Cutting a 14-site piece of the square lattice into fragments: lower bounds in the attractive Hubbard model

The sites, with one orbital each, lie on a square grid:

 1   2
 3   4   5   6   7
     8   9  10  11
    12  13  14

The 19 nearest-neighbour bonds are 1–2, 3–4–5–6–7, 8–9–10–11, 12–13–14, 1–3, 2–4, 4–8, 5–9, 6–10, 7–11, 8–12, 9–13 and 10–14. The Hamiltonian is H = −t Σ hᵢⱼ + U Σ nᵢ↑nᵢ↓, where hᵢⱼ = Σσ (c†ᵢσ cⱼσ + h.c.) hops along a bond. Here t = 1 and U = −4, so energies are in units of t.

We bound E₀, the lowest energy of this finite lattice model with eight electrons, using interacting pieces of at most six sites.

Bounds are rounded outwards (lower ones down, upper ones up, after a tiny safety margin that can shift even round values). Gaps and percentages come from the printed numbers.

From above, the best determinant found gives −22.226 and a matrix-product state of bond dimension 200 gives E₀ ≤ −23.863, with a hopping energy of −13.2. For a lower bound, put xᵢ = nᵢ − 1 and qᵢ = xᵢ²/2. Since Σxᵢ = −6, the on-site terms equal −4Σqᵢ + 12, and any multiple μ(Σxᵢ + 6) can be subtracted. If H is cut into pieces, E₀ is at least the sum of their lowest eigenvalues, each taken over all electron numbers N and spins S (Anderson's bound).

Start with the bonds. Each term is shared equally among those of the 19 pieces that contain it. Here μ = −1.8, which leaves a constant of 22.8. Like pieces share a row.

piece | how many | N, S | energy ≥
−h₁₂ − 2(q₁ + q₂) + 0.9(x₁ + x₂) | 3 | 0, 0 | −3.801
−h₂₄ − 2q₂ − q₄ + 0.9x₂ + 0.45x₄ | 4 | 2, 0 | −2.980
−h₄₅ − q₄ − (4/3)q₅ + 0.45x₄ + 0.6x₅ | 6 | 2, 0 | −2.677
−h₅₆ − (4/3)(q₅ + q₆) + 0.6(x₅ + x₆) | 1 | 2, 0 | −2.775
−h₆₇ − (4/3)q₆ − 2q₇ + 0.6x₆ + 0.9x₇ | 4 | 0, 0 | −3.167
−h₉,₁₀ − (q₉ + q₁₀) + 0.45(x₉ + x₁₀) | 1 | 2, 0 | −2.562

So E₀ ≥ 22.8 − 3×3.801 − 4×2.980 − 6×2.677 − 2.775 − 4×3.167 − 2.562 = −34.590. The pieces' ground states disagree: ⟨q₆⟩ is 0.322 in {6, 10} but 0.500 in {6, 7} (the symmetry-averaged trial state has 0.392). Moving a little of a term to the piece where it contributes the higher energy raises the sum.

The next table tunes the shares, then adds a free-electron piece that spans the whole graph (its minimum is −Σ|one-electron levels|), and then lets overlapping pieces trade terms Sᵢ·Sⱼ, xᵢxⱼ and longer hops that cancel in the sum. Each entry has its own tuned μ.

pieces | how many | sites in each | equal | tuned | free piece | trades | gap/hopping energy | seconds
bonds | 19 | 2 | −34.46 | −32.45 | −29.24 | −29.24 | 41% | 2.1
stars (a site and its neighbours) | 14 | 3–5 | −30.85 | −26.98 | −26.74 | −25.88 | 15% | 4.9
connected triples | 37 | 3 | −32.59 | −29.63 | −27.91 | −26.94 | 23% | 14
squares | 6 | 4 | −27.30 | −27.09 | −26.76 | −26.61 | 21% | 1.7
connected sets of four | 70 | 4 | −30.86 | −26.91 | −26.68 | −25.89 | 15% | 150
fused squares (joined in pairs where they share a bond) | 6 | 4–6 | −26.16 | −25.45 | −25.44 | −25.24 | 10% | 19

For the fused squares, the three steps remove 31%, 0.4% and 9% of the equal shares' gap.

Here is a whole certificate on the fused squares, with the shares from the column “tuned” rounded. Here μ = −0.5, which leaves a constant of 15. A piece's slack is its mean in the trial state less its bound.

piece | copies | N, S | energy ≥ | slack
−(h₁₂ + h₁₃ + h₂₄ + h₃₄) − 4(q₁ + q₂ + q₃) − 1.95q₄ + 0.5(x₁ + x₂ + x₃) + 0.3x₄ | 1 | 2, 0 | −9.942 | 0.448
−0.65h₄₅ − 0.25h₄₈ − 0.4(h₅₆ + h₅₉) − 0.05h₆,₁₀ − 0.2h₈₉ − 0.1h₉,₁₀ − 1.1q₄ − 3.6q₅ − 0.35q₆ − 0.25q₈ − 0.6q₉ + 0.05q₁₀ + 0.05(x₄ + x₈ + x₉) + 0.2x₅ + 0.1x₆ | 1 | 6, 0 | −4.154 | 0.308
−0.35h₄₅ − 0.75h₄₈ − 0.4h₅₉ − 0.55h₈₉ − 0.8h₈,₁₂ − 0.3(h₉,₁₃ + h₁₂,₁₃) − 0.95q₄ − 0.55q₅ − 3.9q₈ − 1.55q₉ − 2.3q₁₂ + 0.15(x₄ + x₉ + x₁₃) + 0.1x₅ + 0.35x₈ + 0.25x₁₂ | 1 | 4, 0 | −6.807 | 0.324
−0.55h₅₆ − 0.1h₅₉ − (h₆₇ + h₇,₁₁ + h₁₀,₁₁) − 0.75h₆,₁₀ − 0.35h₉,₁₀ + 0.1q₅ − 3.5q₆ − 4(q₇ + q₁₁) + 0.15q₉ − 2.4q₁₀ + 0.15x₅ + 0.35x₆ + 0.5(x₇ + x₁₁) + 0.1x₉ + 0.2x₁₀ | 1 | 4, 0 | −9.879 | 0.189
−0.05h₅₆ − 0.1h₅₉ − 0.2(h₆,₁₀ + h₉,₁₀ + h₁₃,₁₄) − 0.15h₉,₁₃ − 0.45h₁₀,₁₄ + 0.05q₅ − 0.15(q₆ + q₁₃) − 0.55q₉ − 1.3q₁₀ − 1.4q₁₄ + 0.05(x₅ + x₆ + x₉ + x₁₃) + 0.15(x₁₀ + x₁₄) | 1 | 4, 0 | −2.655 | 0.170
−0.25h₈₉ − 0.2h₈,₁₂ − 0.35h₉,₁₀ − 0.55(h₉,₁₃ + h₁₀,₁₄) − 0.7h₁₂,₁₃ − 0.8h₁₃,₁₄ + 0.15q₈ − 1.45q₉ − 0.35q₁₀ − 1.7q₁₂ − 3.85q₁₃ − 2.6q₁₄ + 0.1x₈ + 0.15(x₉ + x₁₀) + 0.25x₁₂ + 0.3x₁₃ + 0.35x₁₄ | 1 | 4, 0 | −7.069 | 0.203

So E₀ ≥ 15 − 9.942 − 4.154 − 6.807 − 9.879 − 2.655 − 7.069 = −25.506. The slacks add up to 1.642, which is this certificate's gap up to rounding, and 27% of that lies in the piece on {1, 2, 3, 4}. The best entry in the table of all the cuts gives −25.24 ≤ E₀ ≤ −23.863.